Relaxation rate of a kinetically constrained spin chain

In equilibrium the sites of an infinite chain independently hold 0 or 1, with probabilities 1/3 and 2/3. Site i is redrawn at rate 1 in the surroundings 0·11, 1·01, 1·11 (the dot is site i), and is frozen otherwise. Bound the generator's gap Δ.

All bounds are rounded outwards (lower ones down, upper ones up). The percentage width comes from the printed bounds, as does the percentage after “at least”, which is rounded down.

Minus the generator is H = Σhᵢ, where hᵢ = g(1 − average over site i), and the rate g depends on the context, which is written with a dot for that site. A site with 11 on its right is always mobile, so that string can spread to free any site, and only constants are invariant.

On 2 free sites (in parentheses) between fixed ones, the nonzero blocks of H are
0(00,01,10,11)11: [[2,−2,0,0], [−1,3,0,−2], [0,0,2,−2], [0,−1,−1,2]]/3, characteristic polynomial x(x − 1)(3x² − 6x + 2), eigenvalues 0, (3 − √3)/3, 1, (3 + √3)/3
0(01,11)10 (and 4 more with this spectrum): [[2,−2], [−1,1]]/3, eigenvalues 0, 1
1(00,01,10,11)11: [[4,−2,−2,0], [−1,3,0,−2], [−1,0,3,−2], [0,−1,−1,2]]/3, eigenvalues 0, 1 (×2), 2

On 3 free sites, the slowest blocks of H are
0(000,001,010,011,100,101,110,111)11: [[2,−2,0,0,0,0,0,0], [−1,3,0,−2,0,0,0,0], [0,0,2,−2,0,0,0,0], [0,−1,−1,4,0,0,0,−2], [0,0,0,0,4,−2,−2,0], [0,0,0,0,−1,3,0,−2], [0,0,0,0,−1,0,3,−2], [0,0,0,−1,0,−1,−1,3]]/3, characteristic polynomial x(x − 1)²(9x² − 21x + 8)(9x³ − 33x² + 32x − 6), eigenvalues 0, 0.245, (7 − √17)/6, 1 (×2), 1.25, …
0(001,011,101,111)10 (and 2 more with this spectrum): [[2,−2,0,0], [−1,3,0,−2], [0,0,2,−2], [0,−1,−1,2]]/3, characteristic polynomial x(x − 1)(3x² − 6x + 2), eigenvalues 0, (3 − √3)/3, 1, (3 + √3)/3
1(000,001,010,011,100,101,110,111)11: [[2,−2,0,0,0,0,0,0], [−1,5,0,−2,0,−2,0,0], [0,0,2,−2,0,0,0,0], [0,−1,−1,4,0,0,0,−2], [0,0,0,0,4,−2,−2,0], [0,−1,0,0,−1,4,0,−2], [0,0,0,0,−1,0,3,−2], [0,0,0,−1,0,−1,−1,3]]/3, characteristic polynomial x(x − 1)(3x² − 6x + 2)(27x⁴ − 162x³ + 333x² − 270x + 70), eigenvalues 0, (3 − √3)/3, 0.493, 1, 1.11, …

Upper bounds. A test function Σₓe^(ikx)uₓ gives Δ ≤ f/S, its Dirichlet form over its variance, per site. Below, [w] is 1 where the string w occurs and 0 elsewhere. For u = [000000] at k = 0, f sums probability × rate × |change|² over one direction of each move that contributes: 00000(1→0)11 8/6561 × 1/3 × 1. S is the Fourier sum of the covariances at all distances, and both come from unrounded values. The best few distinct bounds from each length of string, with k the best multiple of π/2 or π/3 for each u:
u | mean | covariance at distance 0, 1, … | k | S | f | Δ ≤
[0] | 1/3 | 2/9 | 0 | 2/9 | 32/243 | 16/27
[00] | 1/9 | 8/81, 2/81 | 0 | 4/27 | 16/243 | 4/9
[01] | 2/9 | 14/81, −4/81 | π | 22/81 | 16/81 | 8/11
[000] | 1/27 | 26/729, 8/729, 2/729 | 0 | 46/729 | 8/729 | 4/23
[010] | 2/27 | 50/729, −4/729, 8/729 | π | 74/729 | 8/243 | 12/37
[0000] | 1/81 | 80/6561, 26/6561, 8/6561, 2/6561 | 0 | 152/6561 | 8/2187 | 3/19
[00000] | 1/243 | 242/59049, 80/59049, 26/59049, 8/59049, … | 0 | 158/19683 | 8/6561 | 12/79
[000000] | 1/729 | 0.00137, 0.000455, 80/531441, 26/531441, … | 0 | 1444/531441 | 8/19683 | 54/361
Optimizing u on 2, 3, 7, 9 sites (2, 4, 64, 256 parameters, 0.3 s) gives Δ ≤ 4/9, 0.170, 0.0925, 0.0816 at k = 0.

Lower bounds. Let εₘ be the least nonzero level of m consecutive terms with the worst fixed boundary. Terms more than 2 apart commute, so their products are ≥ 0, and ‖h‖ ≤ 1. Squaring the block and adding its translates, as Knabe did, then gives Δ ≥ (mεₘ − 2²)/(m − 2), which no length below makes positive. More flexibly, a semidefinite program makes Σᵢⱼhᵢhⱼ/(m − |i − j|) − γΣhᵢ/m + Y⊗1 − 1⊗Y ≥ 0 on the block, where Y acts on the excited states of m − 1 terms, within each class of strings that they connect. Over all translates Y cancels and only distant products are missing, so H² ≥ γH and Δ ≥ γ.
m | largest matrix | εₘ ≥ | that boundary | unknowns in Y | γ | seconds
3 | 8 | 0.2454 | 0…11 | 17 | fails (≈ −0.22) | 0.02
4 | 16 | 0.1698 | 0…11 | 86 | fails (≈ −0.15) | 0.04
5 | 32 | 0.1349 | 0…11 | 384 | 0.0193 | 0.2
6 | 64 | 0.1148 | 0…11 | 1632 | 0.0336 | 2
7 | 128 | 0.1021 | 0…11 | 6731 | 0.0468 | 67
8 | 256 | 0.0933 | 0…11 | – | not run | 0.1
9 | 512 | 0.0870 | 0…11 | – | not run | 0.6

What mattered at m = 6. Each version of that inequality is limited by a worst block state (uncertified), whose products at distance 0, 1, … add up to about the best γ, in units of its energy. With Y = 0 it has 18, 25, 22, 20, 8, 7% of its energy on successive terms, whereas Y forces equal shares.
version | % of its energy in the leading contexts | products by distance | γ
Y = 0 | 0·11: 65, 1·11: 25, 1·01: 10 | 1.000, −0.413, −0.798, 0.027, 0.025, 0.001 | none
no products beyond distance 2 | 1·11: 51, 0·11: 30, 1·01: 19 | 1.000, −0.096, −1.053 | none
full | 0·11: 67, 1·11: 21, 1·01: 12 | 1.0000, −0.3750, −0.6442, 0.0211, 0.0292, 0.0026 | 0.0336

So 0.0468 ≤ Δ ≤ 0.0816, a width of 43% of the upper bound. The level ε₉ exceeds Δ by at least 6.6%.